Jaynes–Cummings–Hubbard model on the square lattice with diagonals at filling 1

Each site of the infinite square lattice with diagonals (both diagonals of every square are bonds) holds any number of photons a, and one two-level atom with lowering operator σ, so that n = a†a + σ†σ counts excitations. A site has 4 side bonds and 4 diagonal bonds.
H = −Σ_side K_ij − Σ_diagonal K_ij + Σ u_i, with K_ij = a_i†a_j + h.c. and u = 10σ†σ − 20(a†σ + σ†a).
Bound e, the lowest energy per site at mean density ⟨n⟩ = 1.

Bounds are rounded outwards (lower ones down, upper ones up), and the tail's coefficients down. Gaps come from the printed numbers.

Anderson's bound writes H as a sum of overlapping cluster Hamiltonians h, each at least its lowest level. A chemical potential handles the density: replacing u by v = u + 17n shifts e by 17. Each h conserves N = Σ n, so small N can be diagonalized (levels at or near the minimum are rounded down, to certified floors). For the tail of large N, h is bounded by a sum of one-site floors, since ±K_ij ≤ n_i + n_j, and a tangent to the lower polariton, 5 − √(25 + 400n), gives u ≥ −2601/244 − (400/61)n.
A side bond has h = −K₁₂ + (1/8)(v₁ + v₂). On |σ, σ⟩, |a, σ⟩, |a, a⟩, |aσ, 0⟩, |a², 0⟩ (symmetrized) it is [27/4, −(5/2)√2, 0, 0, 0; −(5/2)√2, 11/2, −(5/2)√2, −1, 0; 0, −(5/2)√2, 17/4, 0, −2; 0, −1, 0, 11/2, −(5/2)√2; 0, 0, −2, −(5/2)√2, 17/4]. For N = 0…6 the lowest levels are 0, −0.491, −0.7116, −0.664, −0.46, −0.153, 0.229. For whole n the floor is (149/488)n − 1.3325 ≥ 0.3n − 1.3325 on each end, so h ≥ 0.3N − 2.665, which is at least −0.565 from N = 7 on.
A diagonal bond has the same h as a side bond.
So e ≥ −17 + 2 × (−0.7116) + 2 × (−0.7116) ≥ −19.847.

Trial states bound e from above. The best Gutzwiller product of one-site states that was found has probabilities P(0), P(1), … ≈ 0.276, 0.494, 0.190, 0.036, 0.004, <0.001, … with |⟨a⟩| = 0.86 and |⟨σ⟩| = 0.40. From its unrounded amplitudes, on-site energy −13.2787 and hopping −5.8961 give e ≤ −19.174. Products of clusters of 2 sites, holding 1/4 of the diagonal bonds, give −19.177. Those of 3 sites, holding 1/3 of the side bonds and 1/6 of the diagonal bonds, give −19.179.

In the table, a cluster's bonds first have equal weights within a class, each with its share of its ends. Then each u, n and bond gets its own weight. The chemical potential is optimized for every entry. Sectors up to the listed N are certified one by one, on symmetric states, which hold the lowest level by Perron–Frobenius. A 4-clique is four mutually bonded sites, and also counts as two triangles on one bond. Gaps from the reweighted bounds to −19.179 are relative to T = 5.89, the size of the hopping energy in the cluster product.
clusters | sites | N ≤ | states in the largest sector | e ≥ (equal) | e ≥ (reweighted) | gap | seconds
bonds | 2, 2 | 18 | 37 | −19.847 | −19.847 | 11% | 0.2
pairs of adjacent bonds of one class | 3, 3 | 11 | 254 | −19.599 | −19.594 | 7.0% | 0.7
triangles | 3 | 11 | 254 | −19.591 | −19.590 | 7.0% | 0.3
4-cliques | 4 | 14 | 1033 | −19.479 | −19.479 | 5.1% | 0.3
two triangles on one bond | 4, 4, 4 | 18 | 8149 | −19.479 | −19.476 | 5.0% | 9

Once averaged over the lattice's symmetries, a state has the same ⟨n⟩, ⟨u⟩ and ⟨K⟩ throughout each class, and reweighting exploits that. The optimum of the equally weighted two triangles on one bond has these uncertified averages (leaving out a cluster whose bonds' best weights are nearly 0, where any missing share lies):
part | averages | its best share of the class's u or K
α: 2 sites of degree 2 | ⟨n⟩ = 1.00, ⟨u⟩ = −13.675 | 0.17
β: 1 site of degree 3 | ⟨n⟩ = 1.00, ⟨u⟩ = −13.598 | 0.10
γ: 1 site of degree 3 | ⟨n⟩ = 1.00, ⟨u⟩ = −13.600 | 0.27
2 side bonds α–β | ⟨K⟩ = 1.46 | 0.10
2 diagonal bonds α–γ | ⟨K⟩ = 1.47 | 0.67
1 side bond β–γ | ⟨K⟩ = 1.46 | 0.32
δ: 4 sites of degree 3 | ⟨n⟩ = 1.00, ⟨u⟩ = −13.623 | 0.45
4 side bonds δ–δ | ⟨K⟩ = 1.46 | 0.57
2 diagonal bonds δ–δ | ⟨K⟩ = 1.47 | 0.33
After reweighting, ⟨u⟩ = −13.620 on sites, ⟨K⟩ = 1.46 on side bonds and ⟨K⟩ = 1.46 on diagonal bonds. Leaving the weights of n, of u or of the bonds unoptimized gives −19.479, −19.479 or −19.479. With all weights free, also making equivalent sites agree on every P(n) up to n = 4 gives −19.474. Thus −19.474 ≤ e ≤ −19.179.

With the hopping scaled by s, using reweighted 4-cliques:
s | e ≥ | Gutzwiller e ≤
1/4 | −15.879 | −15.628
1/2 | −16.786 | −16.465
3/4 | −18.060 | −17.746
5/4 | −20.973 | −20.681
3/2 | −22.518 | −22.241
2 | −25.716 | −25.469
As e is concave in s, the true hopping energy at s = 1 is at least (−25.716 + 19.179)/1 = −6.537 and at most (−19.179 + 16.786)/0.5 = −4.786.